The zero-point energy of springs on an open ladder of three rungs

Each site has a position x and a momentum p = −i∂/∂x. Enclose the lowest eigenvalue E₀ of
  (a) 2H = Σ pᵢ² + 4x₁² + 4x₂² + 4x₃² + 4x₄² + 4x₅² + 4x₆² + (x₁ − x₂)² + (x₁ − x₃)² + (x₂ − x₄)² + (x₃ − x₄)² + (x₃ − x₅)² + (x₄ − x₆)² + (x₅ − x₆)²
  (b) 2H = Σ pᵢ² + 2x₁² + 2x₂² + x₃² + x₄² + 2x₅² + 2x₆² + (x₁ − x₂)² + (x₁ − x₃)² + (x₂ − x₄)² + 3(x₃ − x₄)² + (x₃ − x₅)² + (x₄ − x₆)² + 3(x₅ − x₆)²

Bounds are rounded outwards (lower ones down, upper ones up), and the rounded matrix W has its diagonal lowered where the proof needs it. Percentages come from the rounded numbers as printed.

(a) The potential is xᵀKx/2, with K = [[6, −1, −1, 0, 0, 0], [−1, 6, 0, −1, 0, 0], [−1, 0, 7, −1, −1, 0], [0, −1, −1, 7, 0, −1], [0, 0, −1, 0, 6, −1], [0, 0, 0, −1, −1, 6]]. Dropping the springs gives E₀ ≥ 6, and a product of Gaussians gives E₀ ≤ ½Σ√Kᵢᵢ = 2√6 + √7 ≤ 7.5448. The exact answer is ½ tr √K, so let W be a rounded, symmetric √K. With A = ∇ + Wx and R = K − W², 2H = A†·A + ΣWᵢᵢ + xᵀRx. If R is diagonally dominant then R ⪰ 0, and ½ tr W is a lower bound. The energy of the state exp(−xᵀWx/2) exceeds that by ¼ tr(RW⁻¹), which is at most (tr R)/(4w) if W ⪰ w > 0.

Take W = [[2.3, −0.2, −0.2, 0, 0, 0], [−0.2, 2.3, 0, −0.2, 0, 0], [−0.2, 0, 2.5, −0.2, −0.2, 0], [0, −0.2, −0.2, 2.5, 0, −0.2], [0, 0, −0.2, 0, 2.3, −0.2], [0, 0, 0, −0.2, −0.2, 2.3]].
Then R = [[0.63, −0.08, −0.04, −0.08, −0.04, 0], [−0.08, 0.63, −0.08, −0.04, 0, −0.04], [−0.04, −0.08, 0.63, 0, −0.04, −0.08], [−0.08, −0.04, 0, 0.63, −0.08, −0.04], [−0.04, 0, −0.04, −0.08, 0.63, −0.08], [0, −0.04, −0.08, −0.04, −0.08, 0.63]], whose diagonal dominates by 0.39, 0.39, 0.39, 0.39, 0.39, 0.39. So E₀ ≥ 7.1. Gershgorin's discs give w = 1.9, and E₀ ≤ 7.1 + 3.78/(4·1.9) = 2887/380 ≤ 7.5974, which does not improve on the earlier upper bound.

Take W = [[2.35, −0.2, −0.2, 0, 0, 0], [−0.2, 2.35, 0, −0.2, 0, 0], [−0.2, 0, 2.55, −0.2, −0.2, 0], [0, −0.2, −0.2, 2.55, 0, −0.2], [0, 0, −0.2, 0, 2.35, −0.2], [0, 0, 0, −0.2, −0.2, 2.35]].
Then R = [[0.3975, −0.06, −0.02, −0.08, −0.04, 0], [−0.06, 0.3975, −0.08, −0.02, 0, −0.04], [−0.02, −0.08, 0.3775, 0.02, −0.02, −0.08], [−0.08, −0.02, 0.02, 0.3775, −0.08, −0.02], [−0.04, 0, −0.02, −0.08, 0.3975, −0.06], [0, −0.04, −0.08, −0.02, −0.06, 0.3975]], whose diagonal dominates by 0.1975, 0.1975, 0.1575, 0.1575, 0.1975, 0.1975. So E₀ ≥ 7.25. Gershgorin's discs give w = 1.95, and E₀ ≤ 7.25 + 2.345/(4·1.95) ≤ 7.5507, which does not improve on the earlier upper bound.

Hence 7.25 ≤ E₀ ≤ 7.5448, a gap of 19% of the upper bound on what the springs add (7.5448 − 6 = 1.5448). Numerically (uncertified) E₀ ≈ 7.4885, so the lower bound has 81% of the slack.

(b) Now K = [[4, −1, −1, 0, 0, 0], [−1, 4, 0, −1, 0, 0], [−1, 0, 6, −3, −1, 0], [0, −1, −3, 6, 0, −1], [0, 0, −1, 0, 6, −3], [0, 0, 0, −1, −3, 6]]. Without springs, E₀ ≥ 1 + 2√2 ≥ 3.8284, and a product of Gaussians gives E₀ ≤ ½Σ√Kᵢᵢ = 2 + 2√6 ≤ 6.8990.

Keeping only the diagonal and the bonds, take W = [[1.8, −0.3, −0.2, 0, 0, 0], [−0.3, 1.8, 0, −0.2, 0, 0], [−0.2, 0, 2.1, −0.7, −0.2, 0], [0, −0.2, −0.7, 2.1, 0, −0.2], [0, 0, −0.2, 0, 2.1, −0.6], [0, 0, 0, −0.2, −0.6, 2.1]].
Then R = [[0.63, 0.08, −0.22, −0.2, −0.04, 0], [0.08, 0.63, −0.2, −0.22, 0, −0.04], [−0.22, −0.2, 1.02, −0.06, −0.16, −0.26], [−0.2, −0.22, −0.06, 1.02, −0.26, −0.16], [−0.04, 0, −0.16, −0.26, 1.19, −0.48], [0, −0.04, −0.26, −0.16, −0.48, 1.19]], whose diagonal dominates by 0.09, 0.09, 0.12, 0.12, 0.25, 0.25. So E₀ ≥ 6. Gershgorin's discs give w = 1, and E₀ ≤ 6 + 5.68/(4·1) = 7.42, which does not improve on the earlier upper bound.

Take W = [[1.9, −0.25, −0.25, −0.05, 0, 0], [−0.25, 1.9, −0.05, −0.25, 0, 0], [−0.25, −0.05, 2.25, −0.65, −0.25, −0.05], [−0.05, −0.25, −0.65, 2.25, −0.05, −0.25], [0, 0, −0.25, −0.05, 2.25, −0.65], [0, 0, −0.05, −0.25, −0.65, 2.25]].
Then R = [[0.2625, −0.075, −0.0075, −0.0175, −0.065, −0.025], [−0.075, 0.2625, −0.0175, −0.0075, −0.025, −0.065], [−0.0075, −0.0175, 0.385, −0.125, 0.06, −0.1], [−0.0175, −0.0075, −0.125, 0.385, −0.1, 0.06], [−0.065, −0.025, 0.06, −0.1, 0.45, −0.1], [−0.025, −0.065, −0.1, 0.06, −0.1, 0.45]], whose diagonal dominates by 0.0725, 0.0725, 0.075, 0.075, 0.1, 0.1. So E₀ ≥ 6.4. Gershgorin's discs give w = 1, and E₀ ≤ 6.4 + 2.195/(4·1) = 5559/800 ≤ 6.9488, which does not improve on the earlier upper bound.

Hence 6.4 ≤ E₀ ≤ 6.8990, a gap of 16% of the upper bound on what the springs add (6.899 − 3.8284 = 3.0706). Numerically E₀ ≈ 6.6523, so the lower bound has 51% of the slack.